A band-filling lower bound for the infinite-U Hubbard model on the square lattice of coupled ladders at n = 3/8

Spin-½ electrons move on an infinite two-dimensional lattice with sites A and B in each cell, and the operators c are projected so that no site is doubly occupied. Each cell's bonds, with the far end's cell offset in brackets, are of three types:
  α (in ladders): A–B, with t = 1
  β (in ladders): A–A(0,1), B–B(0,1), with t = 1
  γ (between ladders): B–A(1,0), with t = 0.3
Each site has four bonds.

  H = −Σ_bonds t T_ij,

with T_ij = Σ_σ (c†_iσ c_jσ + h.c.) and n_i = n_i↑ + n_i↓. There are n = 3/8 electrons per site, or 3/4 per cell, and e is the ground-state energy per site. How well does Pauli's principle for the projected operators bound e?

Bounds are rounded outwards (lower ones down, upper ones up), and a tiny safety margin can shift even round values. Gaps and percentages come from the printed numbers.

All sites are equivalent, so a ground state averaged over lattice symmetries and spin rotations has ⟨n_iσ⟩ = 3/16. The projected operators obey {c_iσ, c†_jσ} = δ_ij (1 − n_i,−σ), so a level ε of the hopping matrix holds at most 13/16 of an electron of each spin. For any μ,
  e ≥ 0.375μ + 2 avg f(ε), with f = min(0, τ) and τ = (13/16)(ε − μ),
where avg is the mean over the levels.

At wave vector k the levels solve ε² + (4 cos k₂)ε + 0.91 − 0.6 cos k₁ + 2 cos 2k₂ = 0. Let w sum the products of t over the walks of j steps from A to each site. By j:
    1: 1 on A(0,−1), B, A(0,1); 0.3 on B(−1,0). Σw² = 3.09.
    2: 3.09 on A; 2 on B(0,−1), B(0,1); 1 on A(0,−2), A(0,2); 0.6 on B(−1,−1), B(−1,1); 0.3 on A(−1,0), A(1,0). Σw² = 20.4481.
    3: 7.18 on B; 6.27 on A(0,−1), A(0,1); 3 on B(0,−2), B(0,2); 2.427 on B(−1,0); 1 on A(0,−3), A(0,3); 0.9 on B(−1,−2), A(−1,−1), A(−1,1), B(−1,2), A(1,−1), A(1,1); 0.3 on B(1,0); 0.09 on B(−2,0). Σw² ≈ 161.03.
    4: 20.4481 on A; 16.72 on B(0,−1), B(0,1); 10.54 on A(0,−2), A(0,2); 6.108 on B(−1,−1), B(−1,1); 4.254 on A(−1,0), A(1,0); 4 on B(0,−3), B(0,3); 1.8 on 4 sites; 1.2 on 4 sites; 1 on A(0,−4), A(0,4); 0.36 on B(−2,−1), B(−2,1); 0.09 on A(−2,0), A(2,0). Σw² ≈ 1363.2.
The moment M_j = avg ε^j is (−1)^j w at the start, and M_2j = Σw². So M_2 = 3.09, M_4 = 20.4481, M_6 ≈ 161.03 and M_8 ≈ 1363.2, and odd ones vanish. Numbers marked ≈ are rounded from exact fractions, which the later steps use.

A site's |t| add up to 3.3, so x = ε/3.3 lies in [−1, 1], and any polynomial p(x) ≤ f there gives a bound. It suffices that p ≤ 0 and p ≤ τ, which exact root isolation confirms. The mean of x^j is M_j/3.3^j, shown rounded where it is long.
  μ = −1.1: τ = 0.8125ε + 0.89375, p = −1.066x² + 0.63x − 0.094, and −0.4125 + 2(−0.094 − 1.066 × 103/363) gives e ≥ −1.2055.
  μ = −1.7: τ = 0.8125ε + 1.38125, p = −0.469x⁴ + 0.741x³ − 0.298x² + 0.004x − 0.001, and −0.6375 + 2(−0.001 − 0.298 × 103/363 − 0.469 × 0.17242) gives e ≥ −0.9704.
  μ = −1.5: τ = 0.8125ε + 1.21875, p = 0.838x⁶ − 0.551x⁵ − 1.36x⁴ + 1.335x³ − 0.207x² − 0.053x − 0.003, and −0.5625 + 2(−0.003 − 0.207 × 103/363 − 1.36 × 0.17242 + 0.838 × 0.12468) gives e ≥ −0.9460.
For the last, with each entry rounded from its exact value:
ε | τ | f | p
−3.3 | −1.463 | −1.463 | −1.463
−2.475 | −0.792 | −0.792 | −0.793
−1.65 | −0.122 | −0.122 | −0.250
−0.825 | 0.548 | 0 | −0.028
0 | 1.219 | 0 | −0.003
0.825 | 1.889 | 0 | −0.014
1.65 | 2.559 | 0 | −0.004
2.475 | 3.230 | 0 | −0.008
3.3 | 3.900 | 0 | −0.001

Upper bounds come from trial states. Uncorrelated sites, filled at random, have energy 0. A Fermi sea with one fixed spin direction on each site (a net spin of 0.19 per site) gives e ≤ −0.6857. Separate strips holding 3/4 of the bonds, in matrix-product states of bond dimension 120, give e ≤ −0.7652. A gap is the distance from a lower bound to −0.7652, relative to the energy 0.7652 gained over the uncorrelated sites.

Higher degrees use longer walks:
highest degree allowed | μ | lower bound | gap | seconds
2 | −1.1 | −1.2055 | 58% | 0.1
4 | −1.7 | −0.9704 | 27% | 0.1
6 | −1.5 | −0.9460 | 24% | 0.1
8 | −1.39 | −0.9315 | 22% | 0.1
12 | −1.41 | −0.9145 | 20% | 0.1
16 | −1.34 | −0.9098 | 19% | 0.2
24 | −1.32 | −0.9048 | 18% | 0.5

Without the projection, the degree-24 bound on the free band is −0.9791, a gap of 28%. The table's last row closes 35% of that.

Anderson's bound instead spreads one cell of H − μN over equivalent terms of an operator h on the sites A00 B00 A01 B01 B02 A11, numbered from 1, and takes its lowest level over all particle numbers. Sites are named by position, so B10 is site B of cell (1,0). The best weights, at μ = −0.73, round to
  h = −0.2 T_12 − 0.8 T_34 − 0.22 T_13 − 0.98 T_24 − 0.8 T_45 − 0.3 T_46 + 0.02 n_1 + 0.25 n_2 + 0.18 n_3 + 0.98 n_4 + 0.07 n_5 − 0.04 n_6.
With 0, 1, 2, … electrons the lowest levels are about 0.00, −1.04, −1.337, −1.341, −1.17, −0.71, 1.46. The proved minimum gives e ≥ [−1.3406 − 0.73 × 0.75]/2 ≥ −0.9441. A separate certificate, not shown, has less rounded coefficients, and its own minimum over all particle numbers gives −0.9427.
Below, n varies, and new upper bounds are from mean-field states.
n | no projection | degree 24 | cluster | upper bound
1/8 | −0.3834 | −0.3814 | −0.4126 | −0.3554
1/4 | −0.7137 | −0.6978 | −0.7389 | −0.5773
3/8 | −0.9791 | −0.9048 | −0.9427 | −0.7652
1/2 | −1.1616 | −0.9928 | −0.9736 | −0.7258
3/4 | −1.3823 | −0.8811 | −0.7144 | −0.5773
7/8 | −1.4405 | −0.6131 | −0.4126 | −0.3554
The cluster beats the degree-24 bound at n = 1/2, 3/4 and 7/8.

Result: −0.9048 ≤ e ≤ −0.7652, a gap of 18%. The lower bound comes from band filling at degree 24, by a separate certificate that is not shown. The best mean-field energy found, −0.6857, is too high by 0.0795 to 0.2191.